Free energy of the Ising ferromagnet in a field on the honeycomb lattice

The infinite honeycomb lattice has sites A and B in each cell (x,y). The bonds are A–B, A–B(−1,0), A–B(0,−1) and their translates, where a bare letter means cell 0. Each site has a spin + or −, and δᵢⱼ is 1 for equal spins and 0 otherwise, while uᵢ is 1 for + and 0 for −. The Boltzmann weight has a factor 2^δᵢⱼ for each bond and (5/3)^uᵢ for each site. Up to a shift of the energy's zero, that is H = −ΣJσᵢσⱼ − hΣσᵢ with βJ = 0.347 and βh = 0.255. Z sums these weights on a box of N sites with free boundaries. Bound p = lim (ln Z)/N, which is −βf per site.

Bounds are rounded outwards (lower ones down, upper ones up). Gaps and percentages come from the printed numbers.

Give the states +, − independent probabilities (8/9, 1/9) on every site. By Gibbs–Bogoliubov, p is at least any state's entropy plus its mean log weight, here 0.3488 + (65/54) ln 2 + (8/9) ln(5/3), so p ≥ 1.6372.

Order the sites by y, then x, then letter, and write the weight as a product of one factor W per site, which depends on that site and on a few earlier ones, its shield. Summing over the last site turns its W into a number R(shield), and so on backwards, so each site multiplies Z by between min R and max R. Moving a positive factor from some sites in one W to their translates in another leaves p unchanged, and can make R more even. Each site is numbered 0, and its shield 1, 2, … is the first k of its list, but always includes those before the semicolon, with which it interacts.
A: B(−1,0), B(0,−1); B(1,−1), B(2,−1), B(3,−1), B(−2,0), B(4,−1), B(−3,0), B(5,−1), B(−4,0)
B: A; B(1,−1), B(−1,0), B(2,−1), B(3,−1), B(−2,0), B(4,−1), B(−3,0), B(5,−1), B(−4,0)

With nothing moved, only the sites that interact with site 0 matter.
A: W = 2^(δ₀₁ + δ₀₂) · (5/3)^u₀, so R(++) = 20/3 + 1 = 23/3, R(+−) = R(−+) = 10/3 + 2 = 16/3, R(−−) = 5/3 + 4 = 17/3.
B: W = 2^δ₀₁ · (5/3)^u₀, so R(+) = 10/3 + 1 = 13/3, R(−) = 5/3 + 2 = 11/3.
Hence 16/3 × 11/3 ≤ e^(2p) ≤ 23/3 × 13/3, and 1.486 ≤ p ≤ 1.752.

At k = 1, move factors from 1 of A to 0 of B; 2 of A to 0 of B and 1 of B to 0 of A.
A: W = 2^(δ₀₁ + δ₀₂) · (5/3)^u₀ · (11/14)^(u₁ + u₂) · (11/8)^u₀, so R(++) = 5.659 + 0.617 = 6.276, R(+−) = R(−+) = 3.6012 + 1.5714 ≈ 5.173, R(−−) = 2.292 + 4.000 = 6.292.
B: W = 2^δ₀₁ · (5/3)^u₀ · (14/11)^(2u₀) · (8/11)^u₁, so R(+) = 3.927 + 0.727 = 4.654, R(−) = 2.700 + 2.000 = 4.700.
Hence, rounding outwards, 5.172 × 4.654 ≤ e^(2p) ≤ 6.292 × 4.700, and 1.590 ≤ p ≤ 1.694.

At k = 2, move factors from 1,2 of A to 0,2 of B; 1 of A to 0 of B; 2 of A to 0 of B; 1 of B to 0 of A and 2 of B to 0 of B.
A: W = 2^(δ₀₁ + δ₀₂) · (5/3)^u₀ · (14/17)^δ₁₂ · (11/14)^(u₁ + u₂) · (25/18)^u₀, so R(++) = 4.7074 + 0.5084 ≈ 5.216, R(+−) = R(−+) = 3.638 + 1.571 = 5.209, R(−−) = 1.906 + 3.294 = 5.200.
B: W = 2^δ₀₁ · (5/3)^u₀ · (17/14)^δ₀₂ · (14/11)^(2u₀) · (18/25)^u₁ · (12/11)^(u₀ − u₂), so R(++) = 4.721 + 0.660 = 5.381, R(+−) = 4.241 + 0.874 = 5.115, R(−+) = 3.2782 + 1.8333 ≈ 5.112, R(−−) = 2.945 + 2.429 = 5.374.
Hence, rounding outwards, 5.200 × 5.111 ≤ e^(2p) ≤ 5.216 × 5.381, and 1.640 ≤ p ≤ 1.668.

At k = 3, move factors from 1,2 of A to 0,2 of B; 1,2 of B to 0,3 of A; 1 of A to 0 of B; 2 of A to 0 of B; 1 of B to 0 of A and 2 of B to 0 of B.
A: W = 2^(δ₀₁ + δ₀₂) · (5/3)^u₀ · (36/43)^δ₁₂ · (45/43)^δ₀₃ · (46/59)^(u₁ + u₂) · (46/33)^u₀, so R(+++) = 4.949 + 0.509 = 5.458, R(++−) = 4.729 + 0.533 = 5.262, R(+−+) = R(−++) = 3.791 + 1.559 = 5.350, R(+−−) = R(−+−) = 3.623 + 1.632 = 5.255, R(−−+) = 2.035 + 3.349 = 5.384, R(−−−) = 1.945 + 3.505 = 5.450.
B: W = 2^δ₀₁ · (5/3)^u₀ · (43/36)^δ₀₂ · (43/45)^δ₁₂ · (59/46)^(2u₀) · (33/46)^u₁ · (64/59)^(u₀ − u₂), so R(+++) = R(++−) = 4.490 + 0.632 = 5.122, R(+−+) = R(+−−) = 4.267 + 0.857 = 5.124, R(−++) = R(−+−) = 3.275 + 1.844 = 5.119, R(−−+) = R(−−−) = 2.842 + 2.283 = 5.125.
Hence, rounding outwards, 5.254 × 5.118 ≤ e^(2p) ≤ 5.459 × 5.125, and 1.645 ≤ p ≤ 1.666.

Next, arbitrary moved factors are optimized for each side separately, the lower one by a local search. The upper bound is then the Markov entropy decomposition, which replaces the entropy per site by that of a site given its shield. Gaps are relative to Δ = p − 1.4684, the gain over uniformly random states, which is 0.192 at the midpoint of the best bounds.
k | shield states | p ≥ | p ≤ | gap/Δ | time
1 | 6 | 1.655 | 1.689 | 18% | 0.1 s
2 | 8 | 1.6587 | 1.6669 | 4.3% | 0.2 s
3 | 16 | 1.6597 | 1.6618 | 1.1% | 0.2 s
4 | 32 | 1.66001 | 1.66016 | 0.078% | 0.2 s
6 | 128 | 1.6600467 | 1.6600554 | 0.0045% | 0.3 s
8 | 512 | 1.66004876 | 1.66004935 | 0.00031% | 0.9 s
10 | 2,048 | 1.660048900 | 1.660048941 | 2.1×10⁻⁵% | 13 s

Adding B(2,−1) for A and B(2,−1) for B at k = 4 divides the gap by 14, while adding B(1,−1) for B at k = 2 removes 76% of it. The Bethe approximation, 1.659959, lies 0.047% of Δ below the best lower bound. At k = 8, the upper bound is 1.752 with nothing moved, 1.6886 with one-site factors, 1.660218 with pairs, 1.66005096 with triples, 1.66004937 with four-site factors and 1.66004935 with all.

The local distribution that attains the k = 10 upper bound has, uncertified, ⟨δᵢⱼ⟩ = 0.793 and ⟨uᵢ⟩ = 0.838, against 0.802 and 0.889 in the product state. With the weight (5/3)^(uᵢ) changed to w^(uᵢ), the bounds on p are these.
w | product state ≥ | k = 8 ≥ | k = 8 ≤
6/5 | 1.353 | 1.408909 | 1.408925
4/3 | 1.441 | 1.4830594 | 1.4830654
3/2 | 1.543 | 1.5737588 | 1.5737607
5/3 | 1.637 | 1.66004876 | 1.66004935
2 | 1.803 | 1.81736842 | 1.81736850
5/2 | 2.010 | 2.01902219 | 2.01902221
4 | 2.458 | 2.46182902 | 2.46182903